CH⁶⁺ at a bond length of 0.5: a two-sided bound from Temple's inequality, and the terms that raise the lower bound

An electron moves around two fixed nuclei on the z axis: A, of charge 6, at z = −0.25, and B, of charge 1, at z = 0.25. Its distances are a from A and b from B. E is the ground-state energy. In atomic units, without the constant Coulomb energy between A and B,
  H = −∇²/2 + V, with V = −6/a − 1/b.
The task is to bound E from both sides, without a basis set. Proved bounds are rounded outwards at each step, starting from unrounded values. The window and the final percentages come from the printed energies, and a number after “at most” is rounded up.

The configurations are |a − b| ≤ 0.5 ≤ a + b. Let c = (a² + b² − 0.25)/(2ab), the cosine of the angle between the directions to A and B. The lowest state is unique and has no nodes, so it is a function of a and b. With Δ = ∇²,
  |∇a|² = 1, |∇b|² = 1, ∇a·∇b = c, Δa = 2/a, Δb = 2/b.

Let E₁ be the next level among states of this form, or the start of their continuum if there is none. On these states (H − E)(H − E₁) ≥ 0, as no level lies between. For a trial state with mean ⟨H⟩ < E₁ and variance σ² = ⟨H²⟩ − ⟨H⟩², that gives
  ⟨H⟩ − σ²/(E₁ − ⟨H⟩) ≤ E ≤ ⟨H⟩ (Temple's inequality).
E₁ may be replaced by a proved lower bound that is still above ⟨H⟩, but not by a variational estimate, which is too high. So first bound E₁ from below.

Give the nuclei shares κ₁ and κ₂ of the kinetic energy, with κ₁ + κ₂ = 1. The two parts are hydrogen-like, with levels −18/(κ₁n²) and −1/(2κ₂n²) for n ≥ 1. At the best split, these add up to −(6/n₁ + 1/n₂)²/2. By Weyl's inequality, n₁ = n₂ = 1 bounds the lowest level, and n₁ = 2, n₂ = 1 the second. This proves E₁ ≥ −8.

That argument ignores how much the two nuclei's lowest orbitals overlap. The Birman–Schwinger principle uses it. Let T = (k² − ∇²)/2. The eigenvalues of T⁻¹(1/a) are 1/(kn) for n ≥ 1, and the largest belongs to the Sturmian exp(−ka). So in the inner product ⟨f|T|g⟩,
  kT⁻¹(6/a + 1/b) ≤ 7/2 + (6Π₁ + Π₂)/2,
where Π₁ and Π₂ project on the two nuclei's Sturmians. Their overlap is O = (1 + w) exp(−w), with w = 0.5k, so the second largest eigenvalue of 6Π₁ + Π₂ is Λ = 3.5 − √(6.25 + 6O²). At most one level lies below −k²/2 if 7/2 + Λ/2 ≤ k. Iterate, working from unrounded values and rounding k up:
  k | O | Λ | 7/2 + Λ/2
  4 | 0.4060 | 0.8095 | 3.9047
  3.91 | 0.4183 | 0.7982 | 3.8991
  3.9 | 0.4197 | 0.7969 | 3.8984
The condition holds at k = 3.9, which proves E₁ ≥ −7.7.

The better of these is E₁ ≥ −7.7. Now take ψ = P exp(−S). For any function g,
  H(g exp(−S)) = (Wg + ∇S·∇g − Δg/2) exp(−S), with W = V + ΔS/2 − |∇S|²/2.
The variance is the mean square of Hψ/ψ − ⟨H⟩, the deviation of the local energy. Each round shows how much of it lies in a few regions, but chooses its term by scanning a fixed list of 19 terms for P and 3 for S. A constant in a denominator is tried at two values, and the better is used. Terms are ranked by the lower bound that they give. The best term, one of the next four, the one with the lowest ⟨H⟩ and a few drawn at random are shortlisted and optimized more thoroughly, and the best of them is kept. A large variational calculation, which is no part of the proof, is done first to set the regions and the constants, to measure gains and to judge when to stop.
The tables below are only computed. Those of the shortlists use unrounded values, and leave out near-ties with the best. For each state that is kept, P is optimized again after S is rounded, and ⟨H⟩ and σ² are enclosed by quadrature with rigorous error bounds.

Start with S = 6a + 0.13b and P = 1. The local energy is
  W = −0.87/b − 18.00845 − 0.78c,
so its mean and variance follow from those of its terms, which are shown rounded:
  term | mean | covariances with the terms so far
  1/b | 2.00621 | 0.7212
  c | 0.31270 | −0.2753, 0.2794
Then ⟨H⟩ ≈ −19.99776 and σ² ≤ 0.343. Temple's correction is at most 0.343/12.2 ≤ 0.0282, which proves −20.0260 ≤ E ≤ −19.9977.

Round 1. Of four regions, which may overlap, those with the most variance are:
  region | probability | share of σ² | mean deviation there
  b < 0.3 | 4% | 85% | −1.7
  a > 0.5 | 6% | 31% | −0.1
  c < −0.6 | 8% | 25% | within ±0.05
With S = αa + βb, some shortlisted terms for P have these values of ∇S·∇g − Δg/2:
  g = 1/(0.3 + b)²: 2/(b(0.3 + b)³) − 2β/(0.3 + b)³ − 2αc/(0.3 + b)³ − 3/(0.3 + b)⁴
  g = (a − b)²: −2(a − b)/a + 2(a − b)/b + 2(c − 1) + 2α(1 − c)(a − b) + 2β(a − b)(c − 1)
  g = b²: −3 + 2βb + 2αbc
With all the parameters optimized again for each shortlisted term:
  term | its coefficient | ⟨H⟩ | σ² | lower bound
  1/(0.3 + b)² in P | 0.020 | −19.99805 | 0.199 | −20.0142
  (a − b)² in P | 0.24 | −20.00666 | 0.0807 | −20.0132
  b² in P | 0.48 | −19.99233 | 0.322 | −20.0185
Keep (a − b)² in P. Rounded, S = 5.8a + 0.33b and P = 1 + 0.23(a − b)².
Then ⟨H⟩ ≈ −20.006713 and σ² ≤ 0.0807. Temple's correction is at most 0.0807/12.3 ≤ 0.00657, which proves −20.01329 ≤ E ≤ −20.00671.

Round 2. Of four regions, which may overlap, those with the most variance are:
  region | probability | share of σ² | mean deviation there
  b < 0.3 | 5% | 65% | 0.1
  a > 0.5 | 6% | 40% | 0.16
  c < −0.6 | 8% | 17% | 0.15
With S = αa + βb, some shortlisted terms for P have these values of ∇S·∇g − Δg/2:
  g = a: −1/a + α + βc
  g = (a − b)³: −3(a − b)²/a + 3(a − b)²/b + 6(a − b)(c − 1) + 3α(1 − c)(a − b)² + 3β(a − b)²(c − 1)
  g = ab: −a/b − b/a − c + αb + βa + αac + βbc
  g = 1/(0.5 + a): 1/(a(0.5 + a)²) − α/(0.5 + a)² − βc/(0.5 + a)² − 1/(0.5 + a)³
With all the parameters optimized again for each shortlisted term:
  term | its coefficient | ⟨H⟩ | σ² | lower bound
  a in P | −0.49 | −20.006533 | 0.0526 | −20.01080
  (a − b)²/(a + b) in P | −0.024 | −20.007117 | 0.0719 | −20.01296
  (a − b)³ in P | 0.22 | −20.007257 | 0.0255 | −20.00933
  ab in P | −0.15 | −20.007167 | 0.0675 | −20.01265
  1/(0.5 + a) in P | −0.035 | −20.007394 | 0.0584 | −20.01214
Keep (a − b)³ in P, although 1/(0.5 + a) in P gives a lower ⟨H⟩. Rounded, S = 5.79a + 0.34b and P = 1 + 0.39(a − b)² + 0.22(a − b)³.
Then ⟨H⟩ ≈ −20.007331 and σ² ≤ 0.0248. Temple's correction is at most 0.0248/12.3 ≤ 0.00202, which proves −20.00936 ≤ E ≤ −20.00733.

Round 3. Of four regions, which may overlap, those with the most variance are:
  region | probability | share of σ² | mean deviation there
  b < 0.3 | 5% | 30% | 0.15
  a > 0.5 | 6% | 33% | 0.24
  c < −0.6 | 8% | 15% | 0.06
With S = αa + βb, some shortlisted terms for P have these values of ∇S·∇g − Δg/2:
  g = b(a − b)²: −a²/b + 6a + 2b²/a − 9b − 2ac + 4bc + 2αab − 2αb² + βa² − 4βab + 3βb² + αa²c − 4αabc + 3αb²c + 2βabc − 2βb²c
  g = 1/(a + b): 1/(a(a + b)²) + 1/(b(a + b)²) − α(1 + c)/(a + b)² − β(1 + c)/(a + b)² − 2(1 + c)/(a + b)³
  g = (a − b)⁴: −4(a − b)³/a + 4(a − b)³/b + 12(a − b)²(c − 1) + 4α(1 − c)(a − b)³ + 4β(a − b)³(c − 1)
With all the parameters optimized again for each shortlisted term:
  term | its coefficient | ⟨H⟩ | σ² | lower bound
  (a − b)² in S | −0.29 | −20.007269 | 0.0222 | −20.00907
  b(a − b)² in P | no gain (meaning under about 1% of what is left to gain)
  a in P | −0.33 | −20.007597 | 0.0177 | −20.00904
  1/(a + b) in P | −0.010 | −20.007861 | 0.0126 | −20.00888
  (a − b)²/(a + b) in P | −0.015 | −20.007489 | 0.0214 | −20.00923
  (a − b)⁴ in P | 0.21 | −20.007264 | 0.0172 | −20.00866
Keep (a − b)⁴ in P, although 1/(a + b) in P gives a lower ⟨H⟩. Rounded, S = 5.81a + 0.31b and P = 1 + 0.36(a − b)² + 0.35(a − b)³ + 0.22(a − b)⁴.
Then ⟨H⟩ ≈ −20.007160 and σ² ≤ 0.0187. Temple's correction is at most 0.0187/12.3 ≤ 0.00153, which proves −20.00870 ≤ E ≤ −20.00716.

Round 4. Of four regions, which may overlap, those with the most variance are:
  region | probability | share of σ² | mean deviation there
  a < 0.08 | 7% | 9% | −0.10
  b < 0.3 | 5% | 5% | −0.06
  a > 0.5 | 6% | 35% | 0.27
With S = αa + βb, some shortlisted terms for P have these values of ∇S·∇g − Δg/2:
  g = (a + b)³: −3(a + b)²/a − 3(a + b)²/b − 6(1 + c)(a + b) + 3α(1 + c)(a + b)² + 3β(1 + c)(a + b)²
  g = 1/(1 + b)²: 2/(b(1 + b)³) − 2β/(1 + b)³ − 2αc/(1 + b)³ − 3/(1 + b)⁴
  g = a²: −3 + 2αa + 2βac
With all the parameters optimized again for each shortlisted term:
  term | its coefficient | ⟨H⟩ | σ² | lower bound
  (a + b)³ in P | −0.013 | −20.0078266 | 0.00583 | −20.008300
  1/(a + b) in P | −0.011 | −20.0079438 | 0.00248 | −20.008145
  a in P | 0.56 | −20.0078115 | 0.00530 | −20.008242
  ab in P | −0.14 | −20.0079241 | 0.00297 | −20.008165
  1/(1 + b)² in P | −0.086 | −20.0074706 | 0.0129 | −20.008516
  a² in P | −0.091 | −20.0077084 | 0.00734 | −20.008305
Keep 1/(a + b) in P. Rounded, S = 5.84a + 0.347b and P = 1 + 0.353(a − b)² + 0.335(a − b)³ + 0.217(a − b)⁴ − 0.011/(a + b).
Then ⟨H⟩ ≈ −20.0079288 and σ² ≤ 0.00271. Temple's correction is at most 0.00271/12.3 ≤ 2.21×10⁻⁴, which proves −20.008150 ≤ E ≤ −20.007928.

Round 5. Of four regions, which may overlap, those with the most variance are:
  region | probability | share of σ² | mean deviation there
  b < 0.3 | 5% | 30% | within ±0.005
  a > 0.5 | 6% | 44% | 0.10
  c < −0.6 | 8% | 17% | −0.037
With S = αa + βb, some shortlisted terms for P have these values of ∇S·∇g − Δg/2:
  g = (a − b)⁶: −6(a − b)⁵/a + 6(a − b)⁵/b + 30(a − b)⁴(c − 1) + 6α(1 − c)(a − b)⁵ + 6β(a − b)⁵(c − 1)
  g = (a + b)²: −2(a + b)/a − 2(a + b)/b − 2(1 + c) + 2α(1 + c)(a + b) + 2β(1 + c)(a + b)
With all the parameters optimized again for each shortlisted term:
  term | its coefficient | ⟨H⟩ | σ² | lower bound
  (a − b)⁶ in P | −0.20 | −20.0079457 | 0.00209 | −20.008115
  (a − b)³ in S | −0.41 | −20.0079452 | 0.00157 | −20.008072
  (a − b)² in S | −0.63 | −20.0079355 | 0.00174 | −20.008077
  ab in P | −0.074 | −20.0080071 | 0.00121 | −20.008106
  (a + b)² in P | −0.018 | −20.0080071 | 0.00121 | −20.008106
Keep (a − b)³ in S, although ab in P gives a lower ⟨H⟩. Rounded, S = 5.843a + 0.346b − 0.4(a − b)³ and P = 1 + 0.331(a − b)² − 0.09(a − b)³ + 0.286(a − b)⁴ − 0.0113/(a + b).
Then ⟨H⟩ ≈ −20.0079472 and σ² ≤ 0.00155. Temple's correction is at most 0.00155/12.3 ≤ 1.27×10⁻⁴, which proves −20.008075 ≤ E ≤ −20.007947.
The last table's best bound is within the search's tolerance of the large calculation's E, so stop here.

The window is 1.3×10⁻⁴ wide, at most 6.4×10⁻⁶ of the binding energy below the continuum at 0. The large variational calculation gives E ≈ −20.008018 and E₁ ≤ −6.4 (computed). So 45% of the window lies below E, and a better bound on E₁ could cut Temple's correction by at most 10%.